The mixture A₄B₂C₂ in a two-dimensional trap, with Coulomb forces

Four bosons A of mass 6, two bosons B of mass 3 and two bosons C of mass 1 move in ℝ², each with p²/2m + ½mx² (ħ = ω = 1). A pair at distance r has V = 0.1/r for AA, V = 0.3/r for AB, V = 0.1/r for AC, V = 0.9/r for BB, V = 0.3/r for BC and V = 0.1/r for CC. E is the ground-state energy.

Bounds, including those on the pairs' levels, are rounded outwards (lower ones down, upper ones up). The gap and its percentage come from the printed numbers.

The total mass is 24 + 6 + 2 = 32. Post's identity makes H − 1 a sum of pair terms ½wp² + ½kr² + V, with k = mm′/32 and w = (m + m′)²/(32mm′). Bazley's projection certifies their levels.
pair | number | k | w | √(wk) | first order | level ≥
AA | 6 | 9/8 | 1/8 | 0.3750 | 0.3750 + 0.3070 | 0.6365
AB | 8 | 9/16 | 9/64 | 0.2813 | 0.2813 + 0.7520 | 0.7888
AC | 8 | 3/16 | 49/192 | 0.2188 | 0.2188 + 0.1641 | 0.3601
BB | 1 | 9/32 | 1/8 | 0.1875 | 0.1875 + 1.9537 | 1.0766
BC | 4 | 3/32 | 1/6 | 0.1250 | 0.1250 + 0.4605 | 0.4104
CC | 1 | 1/32 | 1/8 | 0.06250 | 0.0625 + 0.1253 | 0.1531
So E ≥ 1 + 6 × 0.6365 + 8 × 0.7888 + 8 × 0.3601 + 1.0766 + 4 × 0.4104 + 0.1531 = 16.8815.

The internal kinetic energy of A₄, B₂ and C₂ can be reshared, since any normalized mix of pᵢ − P/N, pⱼ − P′/N′ and two species' relative momentum is conjugate to r, with P and P′ their total momenta. A share s from N bosons of total mass M gives like pairs w = 4s/M, and n unlike pairs √w = Σ√(s(N − 1)²/Mn) + √((M + M′)²/32MM′n). A gives 0.751 (was 3/4) to AA, 0.185 (was 3/16) to AB and 0.064 (was 1/16) to AC; B gives 0.729 (was 3/4) to AB, 0.208 (was 3/16) to BB and 0.063 (was 1/16) to BC; C gives 0.751 (was 3/4) to AC, 0.19 (was 3/16) to BC and 0.059 (was 1/16) to CC (1.2 s to optimize).
pair | w, rounded down | √(wk) | first order | level ≥
AA | 0.751 × 1/6 ≥ 0.12516 | 0.3752 | 0.3752 + 0.3069 | 0.6366
AB | [√(0.185 × 3/64) + √(0.729 × 1/48) + √(25/1024)]² ≥ 0.13883 | 0.2794 | 0.2794 + 0.7544 | 0.7874
AC | [√(0.064 × 3/64) + √(0.751 × 1/16) + √(169/3072)]² ≥ 0.25600 | 0.2191 | 0.2191 + 0.1640 | 0.3604
BB | 0.208 × 2/3 ≥ 0.13866 | 0.1975 | 0.1975 + 1.9037 | 1.0850
BC | [√(0.063 × 1/24) + √(0.19 × 1/8) + √(1/24)]² ≥ 0.16766 | 0.1254 | 0.1254 + 0.4598 | 0.4107
CC | 0.059 × 2 ≥ 0.11800 | 0.06072 | 0.0607 + 0.1272 | 0.1518
Now E ≥ 1 + 6 × 0.6366 + 8 × 0.7874 + 8 × 0.3604 + 1.0850 + 4 × 0.4107 + 0.1518 = 16.8816.

From above take exp(−½Σar²), with a = 0.82 for AA, 0.29 for AB, 0.15 for AC, −0.16 for BB, −0.0008 for BC and 0.012 for CC. A pair has ⟨r²⟩ = R and ⟨1/r⟩ = √(π/R), where R is its resistance in a network of conductances a. Modes within A have stiffness 4 × 0.82 + 2 × 0.29 + 2 × 0.15 = 4.16, within B have stiffness 4 × 0.29 − 2 × 0.16 − 2 × 0.0008 = 0.8384 and within C have stiffness 4 × 0.15 − 2 × 0.0008 + 2 × 0.012 = 0.6224. Energies are rounded up.
pair | R | (1/2)a(1/m + 1/m′) | (1/2)kR | ⟨V⟩ | all such pairs
AA | 2/4.16 ≈ 0.4808 | 0.1367 | 0.2705 | 0.2557 | 3.9774
AB | (3/4)/4.16 + (1/2)/0.8384 + 1/2.317 ≈ 1.2083 | 0.0725 | 0.3399 | 0.4838 | 7.1696
AC | (3/4)/4.16 + (1/2)/0.6224 + 1/1.197 ≈ 1.819 | 0.0875 | 0.1706 | 0.1315 | 3.1168
BB | 2/0.8384 ≈ 2.3855 | −0.0533 | 0.3355 | 1.0329 | 1.3151
BC | (1/2)/0.8384 + (1/2)/0.6224 + 1/0.7877 ≈ 2.669 | −0.0005 | 0.1252 | 0.3255 | 1.8008
CC | 2/0.6224 ≈ 3.213 | 0.0120 | 0.0503 | 0.0989 | 0.1612
With the centre of mass, E ≤ 18.5409.

So 16.8816 ≤ E ≤ 18.5409. The gap 1.6593 is 19% of the trial state's Σ|⟨V⟩| = 8.89, and resharing gained little. Gaussians of the unrounded widths overshoot the reshared levels by totals of 0.1186 for AA, 0.7500 for AB, 0.0965 for AC, 0.3125 for BB, 0.2856 for BC and 0.0157 for CC, leaving 0.0804 for the trial state's extra kinetic energy and rounding.

Scaling every V gives:
V for AB | A's share to AB | Post | reshared | upper
0.06/r | 0.154 | 10.306 | 10.310 | 10.474
1.2/r | 0.205 | 32.555 | 32.556 | 40.076